Choosing moments to bound the energy of a C₁₂H₈ hydrocarbon with two squares and one hexagon in the Pariser–Parr–Pople model

The molecule is C₁₂H₈, with the SMILES C=CC1=C2C(=C1)C=CC1=CC=C12. Its 12 carbons, numbered in that order, have one π orbital each, and the 14 bonds are 1–2–3–4–5–6, 7–8–9–10–11–12, 3–6, 4–12, 5–7 and 9–12. The Hamiltonian is H = −Σ tᵢⱼhᵢⱼ + U Σ nᵢ↑nᵢ↓ + Σ Vᵢⱼ(nᵢ − 1)(nⱼ − 1), where hᵢⱼ = Σσ (c†ᵢσ cⱼσ + h.c.) hops along a bond. The hopping tᵢⱼ is 2.6 eV on 1–2, 2.2 eV on 2–3, and 2.4 eV on the other bonds, with U = 8 eV. The geometry is idealized as flat, with bonds of 1.4 Å, regular rings, radial bonds from the rings and 120° angles in the chains; 1–2–3–4 is trans. The last sum has each pair of atoms once. At r Å apart, Vᵢⱼ is the screened form U/(2√(1 + 0.6117r²)) rounded to 0.01 eV, which at the shortest distances gives 2.70 eV at 1.40 Å, 2.17 eV at 1.98 Å and 1.87 eV at 2.42 Å.

E₀ is the lowest energy of this finite lattice model with 12 π electrons. Which of 10 families of constraints raise a lower bound on it most?

Bounds are rounded outwards (lower ones down, upper ones up). Unless stated otherwise, gaps and percentages come from the printed numbers.

The Hückel levels are ±6.103, ±4.790, ±3.428, ±2.666, ±1.069 and ±0.725 eV, so 12 free electrons close a shell below a gap of 1.450 eV, at a total of −37.56 eV. With the interaction, the best determinant found, which breaks spin symmetry with |n↑ − n↓| up to 0.64, gives E₀ ≤ −22.003 eV, and a Lanczos vector of spin 0 over 853,776 determinants gives E₀ ≤ −24.122 eV. Their difference, 2.119 eV, serves as the correlation energy.

A ground state makes the matrix ⟨A†B⟩ positive semidefinite for A, B in any list of operators, and has ⟨A†(Σnᵢ − 12)⟩ = 0, so the least ⟨H⟩ under these conditions is a lower bound. The first list has 1, cᵢσ, nᵢ, nᵢ↑nᵢ↓, cᵢ↑cᵢ↓, the spins Sᵢ and their adjoints. Averaging over spin rotations and particle–hole conjugation leaves 312 unknown moments, and the bound is −37.563 eV, which up to rounding is no better than dropping the interaction. No state has the optimal moments found. They make atom 2 empty, single and double with probabilities p₀ = 0.000, p₁ = 1.000 and p₂ = 0.000, for which Cauchy–Schwarz limits √(⟨h₁₂⟩² + ⟨h₂₃⟩²) to √(8p₁)(√p₀ + √p₂) = 0.00, yet they have √(1.786² + 0.855²) = 1.98.

At atom 3 the equations of motion are
  [c₃↑, H] = −2.2c₂↑ − 2.4c₄↑ − 2.4c₆↑ + 8n₃↓c₃↑ + φc₃↑,
  [n₃↓c₃↑, H] = 8n₃↓c₃↑ + φn₃↓c₃↑ − 2.2(n₃↓c₂↑ − S⁻₃c₂↓ + c†₂↓c₃↑c₃↓) − 2.4(n₃↓c₄↑ − S⁻₃c₄↓ + c†₄↓c₃↑c₃↓) − 2.4(n₃↓c₆↑ − S⁻₃c₆↓ + c†₆↓c₃↑c₃↓),
where φ = 2.7(n₂ − 1) + 2.7(n₄ − 1) + 2.7(n₆ − 1) + 2.17(n₅ − 1) + … is the potential of the other atoms.
They suggest some of these 10 candidates, each taken together with adjoints, spin-rotated images and i ↔ j:
- Hubbard operators: nᵢ↓cᵢ↑ on the 12 atoms
- hops: Σσ c†ᵢσ cⱼσ on the 14 bonds
- singlet pairs: cᵢ↑cⱼ↓ − cᵢ↓cⱼ↑ on the 14 bonds
- spin-dressed electrons: Sᶻᵢcⱼ↑ + S⁻ᵢcⱼ↓ on the 14 bonds
- pair-dressed holes: c†ⱼ↓cᵢ↑cᵢ↓ on the 14 bonds
- assisted hops: Σσ (nᵢ,−σ − ½)c†ᵢσ cⱼσ on the 14 bonds
- distant spin dressings: Sᶻᵢcₖ↑ + S⁻ᵢcₖ↓ on the 17 pairs i, k two bonds apart
- distant charge dressings: nᵢcₖ↑ on the 17 pairs i, k two bonds apart
- three-site density matrices: ρ ⪰ 0 on the 21 connected triples
- stationarity conditions: ⟨[H, A†B]⟩ = 0, true of any eigenstate, for A and B of the form cᵢ↑ or nᵢ↓cᵢ↑

Each round tries every candidate left. The table gives the share of the remaining gap that it closes, and the best is kept. A row ends when its family is kept, and too large means over 3500 moments. We stop after six rounds. Figures for sets whose bounds aren't printed use unrounded values.

candidate | round 1 | round 2 | round 3 | round 4 | round 5 | round 6
Hubbard operators | 77%
hops | 39% | 14% | 18% | 30%
singlet pairs | 39% | 0% | 2% | 1% | 1% | 1%
spin-dressed electrons | 0% | 25% | 34%
pair-dressed holes | 39% | 3% | 11% | 9% | 11% | too large
assisted hops | 35% | 0.4% | 1% | 1% | 6% | 9%
distant spin dressings | 0% | 21% | 24% | 11% | 13% | too large
distant charge dressings | 0% | 23% | 11% | 10% | 15%
three-site density matrices | 57% | 26%
stationarity conditions | 0% | 0% | 0% | 0% | 0% | 0%

round | added | moments | largest block | seconds for the kept set | E₀ ≥ | gap/correlation energy
1 | Hubbard operators | 408 | 24 | 0.1 | −27.278 | 149%
2 | three-site density matrices | 1122 | 24 | 2.9 | −26.471 | 111%
3 | spin-dressed electrons | 1458 | 52 | 4.3 | −25.666 | 73%
4 | hops | 1696 | 52 | 4.8 | −25.210 | 51%
5 | distant charge dressings | 2594 | 86 | 12 | −25.051 | 44%
6 | assisted hops | 3264 | 86 | 18 | −24.972 | 40%

The spin-dressed electrons work together with the Hubbard operators: they raise the bound by under 0.001 eV in round 1, but by 0.794 eV in round 2. Once the Hubbard operators are in, the gain from three-site density matrices falls from 7.654 eV to 0.807 eV. Leaving one family out of the final set multiplies its gap by 1.58 (Hubbard operators), 1.34 (three-site density matrices), 1.82 (spin-dressed electrons), 1.52 (hops), 1.20 (distant charge dressings) and 1.09 (assisted hops).

Here are some uncertified moments of the optima found, beside the trial state's. Spin correlations are left out where the energy needn't fix them yet.

moment | round 1 | round 2 | round 6 | trial state
⟨n₁↑n₁↓⟩ | 0.111 | 0.127 | 0.132 | 0.136
⟨n₂↑n₂↓⟩ | 0.156 | 0.163 | 0.158 | 0.158
⟨n₃↑n₃↓⟩ | 0.142 | 0.135 | 0.156 | 0.161
⟨n₄↑n₄↓⟩ | 0.145 | 0.150 | 0.165 | 0.167
⟨n₅↑n₅↓⟩ | 0.151 | 0.151 | 0.167 | 0.170
⟨n₆↑n₆↓⟩ | 0.111 | 0.119 | 0.135 | 0.142
⟨n₇↑n₇↓⟩ | 0.142 | 0.147 | 0.158 | 0.162
⟨h₁₂⟩ | 1.556 | 1.569 | 1.598 | 1.647
⟨h₂₃⟩ | 0.925 | 0.880 | 0.801 | 0.724
⟨h₃₄⟩ | 0.763 | 0.777 | 0.731 | 0.646
⟨h₃₆⟩ | 1.087 | 1.108 | 1.169 | 1.280
⟨h₄₅⟩ | 0.769 | 0.763 | 0.743 | 0.723
⟨h₄,₁₂⟩ | 1.238 | 1.261 | 1.314 | 1.354
⟨h₅₆⟩ | 0.908 | 0.894 | 0.847 | 0.733
⟨S₁·S₂⟩ | – | −0.437 | −0.445 | −0.465
⟨S₂·S₃⟩ | – | −0.147 | −0.131 | −0.101
⟨S₃·S₄⟩ | – | −0.210 | −0.126 | −0.095
⟨S₃·S₆⟩ | – | −0.358 | −0.288 | −0.326
⟨S₄·S₅⟩ | – | −0.269 | −0.111 | −0.099
⟨S₄·S₁₂⟩ | – | −0.348 | −0.304 | −0.325

With the multipliers checked in interval arithmetic, the families kept give −24.972 ≤ E₀ ≤ −24.122 eV.